Certified correlations of the spin-1 Heisenberg AB₂ chain

Each cell n ∈ ℤ has spins aₙ, bₙ and cₙ of length 1 (ħ = 1), and

H = Σₙ [aₙ·bₙ + aₙ·cₙ + bₙ·aₙ₊₁ + cₙ·aₙ₊₁].

Bound the mean of O = cₙ·bₙ₊₁, averaged over n, in every ground state, and then other correlations.

Bounds are rounded outwards (lower ones down, upper ones up). Widths come from the printed bounds.

The spectrum of O runs from −2 to 1. A matrix-product state of bond dimension χ = 48 has energy at most U = −4.8938 per cell. A ground state of H is a trial state for H + tΣₙO, so if that operator's energy is at least L(t), then t⟨O⟩ ≥ L(t) − U.

For t = 0.5, that operator is the sum of the translates of

K = a₂·b₂ + a₂·c₂ + b₁·a₂ + c₁·a₂ + 0.5 c₁·b₂.

The lowest sectors of K begin at −4 for total spin 1, −4.5 for 2 and −4.5 for 3. So ⟨O⟩ ≥ (−4.5 + 4.8938)/0.5 ≥ 0.787.

Averaged over translations, any state's density matrix on the consecutive sites b₁, c₁, a₂, b₂, c₂, a₃, b₃ (written b₁…b₃) has equal marginals on its first and last four spins. Minimizing the energy over all such matrices, at round values of t picked with hindsight from the optimization below, gives:

t | L(t) | ⟨O⟩
−20 | −24.864 | ≤ 0.999
−10 | −14.878 | ≤ 0.999
−5 | −9.895 | ≤ 1.001
0.2 | −4.7669 | ≥ 0.634
0.5 | −4.489 | ≥ 0.809
1 | −4.849 | ≥ 0.044

With t optimized for each side, and shown rounded, the interval closes as follows. Each row rests on separate certificates, which are not printed. At infinite t, H drops out, which leaves a bound on O alone, such as an end of its spectrum. Widths are fractions of the operator's spectral range.

best cluster tried of each length, by L(0) | L(0) | best t (lower, upper) | ⟨O⟩ | width | time
b₁…c₂ | −5.00001 | 0.50, −∞ | 0.787 to 1 | 7.1% | 0.1 s
a₁…c₂ | −5.00001 | 0.50, −∞ | 0.787 to 1 | 7.1% | 0.3 s
b₁…b₃ | −4.958 | 0.498, −13 | 0.810 to 0.999 | 6.3% | 1 s

Without any U, b₁…b₃ allows −2 to 1; with U = −3.99999 (χ = 1), −0.757 to 1; with U = −4.598 (χ = 2), 0.233 to 1; with U = −4.875 (χ = 4), 0.772 to 1.

The same method bounds other means. The last two columns, from the density matrix that gives L(0) and from the trial state, are uncertified.

operator | spectral range | proved on b₁…b₃ | width | at L(0) | trial state
aₙ·bₙ | 3 | −1.415 to −1.008 | 14% | −1.227 | −1.223
(aₙ·bₙ)² | 3 | 1.951 to 2.569 | 21% | 2.254 | 2.248
bₙ·cₙ | 3 | 0.907 to 1 | 3.1% | 0.995 | 1.000
(bₙ·cₙ)² | 3 | 1 to 1.057 | 1.9% | 1.000 | 1.000
cₙ·bₙ₊₁ | 3 | 0.810 to 0.999 | 6.3% | 0.960 | 0.917
aₙ·aₙ₊₁ | 3 | 0.702 to 0.997 | 9.8% | 0.955 | 0.838
aₙ·bₙ₊₁ | 3 | −1.081 to −0.561 | 17% | −0.844 | −0.777
cₙ·bₙ₊₂ | 3 | 0.562 to 0.999 | 15% | 0.937 | 0.814

These averages over n have consequences. The spins aₙ and bₙ are entangled for at least some n, as −1.008 < −1, the limit for separable states.